Replacing the long-range repulsion in a C₁₂H₁₂ hydrocarbon with one square by a short-range lower bound

The molecule is C₁₂H₁₂, with the SMILES C=CC(=C)C1=CC(C=C)=C1C=C. Its 12 carbons, numbered in that order, have one π orbital each, and the 12 bonds are 1–2–3–4, 5–6–7–8–9, 10–11–12, 3–5, 5–10 and 7–10. The Hamiltonian is H = −Σ tᵢⱼhᵢⱼ + U Σ nᵢ↑nᵢ↓ + Σ Vᵢⱼ(nᵢ − 1)(nⱼ − 1), where hᵢⱼ = Σσ (c†ᵢσ cⱼσ + h.c.) hops along a bond. The hopping tᵢⱼ is 2.6 eV on 1–2, 3–4, 8–9 and 11–12, 2.2 eV on 2–3, 3–5, 7–8 and 10–11, and 2.4 eV on the other bonds, with U = 11.13 eV. The geometry is idealized as flat, with bonds of 1.4 Å, regular rings, radial bonds from the rings and 120° angles in the chains; 1–2–3–5, 2–3–5–10, 10–7–8–9 and 5–10–11–12 are trans. The last sum has each pair of atoms once. At r Å apart, Vᵢⱼ is the Mataga–Nishimoto form U/(1 + Ur/14.4) rounded to 0.01 eV, which at the shortest distances gives 5.35 eV at 1.40 Å, 4.40 eV at 1.98 Å and 3.87 eV at 2.425 Å.

E₀ is the lowest energy of this finite Pariser–Parr–Pople model with 12 π electrons. How much of the repulsion can a short-range model keep, while staying below it as an operator?

Bounds are rounded outwards (lower ones down, upper ones up), and the uniform repulsion W is rounded down. Errors come from the printed numbers.

Up to one-body terms the repulsion is ½Σᵢⱼ Vᵢⱼnᵢnⱼ, with Vᵢᵢ = U. Some of its rows are:
atom 1: 11.13, 5.35, 3.87, 3.52, 2.88, 2.49, 2.09, 1.74, 1.62, 2.29, 2.04, 1.71
atom 2: 5.35, 11.13, 5.35, 3.87, 3.87, 3.28, 2.59, 2.09, 1.93, 2.83, 2.38, 1.95
atom 3: 3.87, 5.35, 11.13, 5.35, 5.35, 3.71, 3.08, 2.37, 2.09, 3.71, 3.08, 2.38
atom 4: 3.52, 3.87, 5.35, 11.13, 3.87, 2.83, 2.59, 2.09, 1.82, 3.28, 3.13, 2.40
atom 5: 2.88, 3.87, 5.35, 3.87, 11.13, 5.35, 4.40, 3.08, 2.59, 5.35, 3.71, 2.83
atom 6: 2.49, 3.28, 3.71, 2.83, 5.35, 11.13, 5.35, 3.71, 3.28, 4.40, 3.08, 2.59

Put xᵢ = nᵢ − 1, so that Σxᵢ = 0; all eigenvalues below are on such neutral vectors. If V − W is positive semidefinite on them, dropping ½x·(V − W)x can only lower the energy. This is Onsager's argument, and it leaves the repulsion W and a one-body potential. The simpler model's ground state, tried in the full H, also gives an upper bound. A uniform on-site W can be as large as V's least eigenvalue, 4.460 eV, whose charge pattern is (0.06, −0.17, 0.35, −0.11, −0.48, 0.32, −0.42, 0.19, −0.08, 0.48, −0.22, 0.07). With W = 4.46 eV, the dropped term's mean in H's numerical ground state is spread over V's eigenvectors as follows.

eigenvalue v | ⟨x²⟩ along it | ½(v − 4.46)⟨x²⟩
4.460 | 0.4610 | 0.000
4.798 | 0.4818 | 0.081
5.115 | 0.4598 | 0.151
5.468 | 0.4361 | 0.220
6.068 | 0.4314 | 0.347
6.403 | 0.3105 | 0.302
6.679 | 0.3322 | 0.369
8.174 | 0.1143 | 0.212
10.419 | 0.1075 | 0.320
11.774 | 0.0534 | 0.195
16.138 | 0.0298 | 0.174

A small semidefinite program then chooses, for each of three ranges, a W that is positive semidefinite on neutral vectors and makes that mean nearly least, and V − W ⪰ 0 is checked exactly after rounding. The longest-ranged W is not shown. The table has each entry where some W isn't 0.

atom or pair | V | W on-site | W up to one bond
1 | 11.13 | 5.67 | 7.36
2 | 11.13 | 4.86 | 6.78
3 | 11.13 | 3.34 | 6.03
4 | 11.13 | 6.64 | 6.70
5 | 11.13 | 4.67 | 5.44
6 | 11.13 | 4.65 | 6.29
7 | 11.13 | 3.90 | 6.04
8 | 11.13 | 4.81 | 6.27
9 | 11.13 | 6.05 | 7.04
10 | 11.13 | 4.07 | 5.42
11 | 11.13 | 4.55 | 6.99
12 | 11.13 | 6.48 | 7.85
1–2 | 5.35 | 0 | 1.51
2–3 | 5.35 | 0 | 0.90
3–4 | 5.35 | 0 | 0.80
3–5 | 5.35 | 0 | 0.69
5–6 | 5.35 | 0 | 0.50
5–10 | 5.35 | 0 | 0.44
6–7 | 5.35 | 0 | 0.74
7–8 | 5.35 | 0 | 0.96
7–10 | 5.35 | 0 | 0.59
8–9 | 5.35 | 0 | 0.99
10–11 | 5.35 | 0 | 0.85
11–12 | 5.35 | 0 | 1.82

Each interacting model's energy is certified by Barta's inequality in Lieb's cone of spin-reflection-positive states, in about 8.5 s. The best determinant found, which breaks spin symmetry with |n↑ − n↓| up to 0.69, gives −18.882 eV, which is 2.505 eV above the last row's upper bound. Errors are measured from that bound, as shares of this correlation energy.

W | largest eigenvalue of V − W | dropped term's mean in H's state | Σ⟨nᵢ↑nᵢ↓⟩ in the simpler model | E₀ ≥ | E₀ ≤ | lower bound's error
none (Hartree) | 16.14 | 9.546 | degenerate | −34.655 | – | 530%
uniform on-site | 11.68 | 2.371 | 1.91 | −24.069 | −21.009 | 107%
on-site | 11.19 | 1.638 | 1.81 | −23.256 | −21.099 | 75%
up to one bond | 7.83 | 0.629 | 1.69 | −22.061 | −21.336 | 27%
up to two bonds | 6.92 | 0.407 | 1.66 | −21.812 | −21.367 | 17%
all of V | 0.00 | 0.000 | 1.61 | −21.388 | −21.387 | –

Cutting V off in the fluctuations x, while keeping the one-body potential, isn't safe. Taking U alone or U and the bonds' Vᵢⱼ as W leaves least eigenvalues of −6.67 and −8.04 eV in V − W, and gives energies of about −14.936 and −21.806 eV, the first of which is above E₀.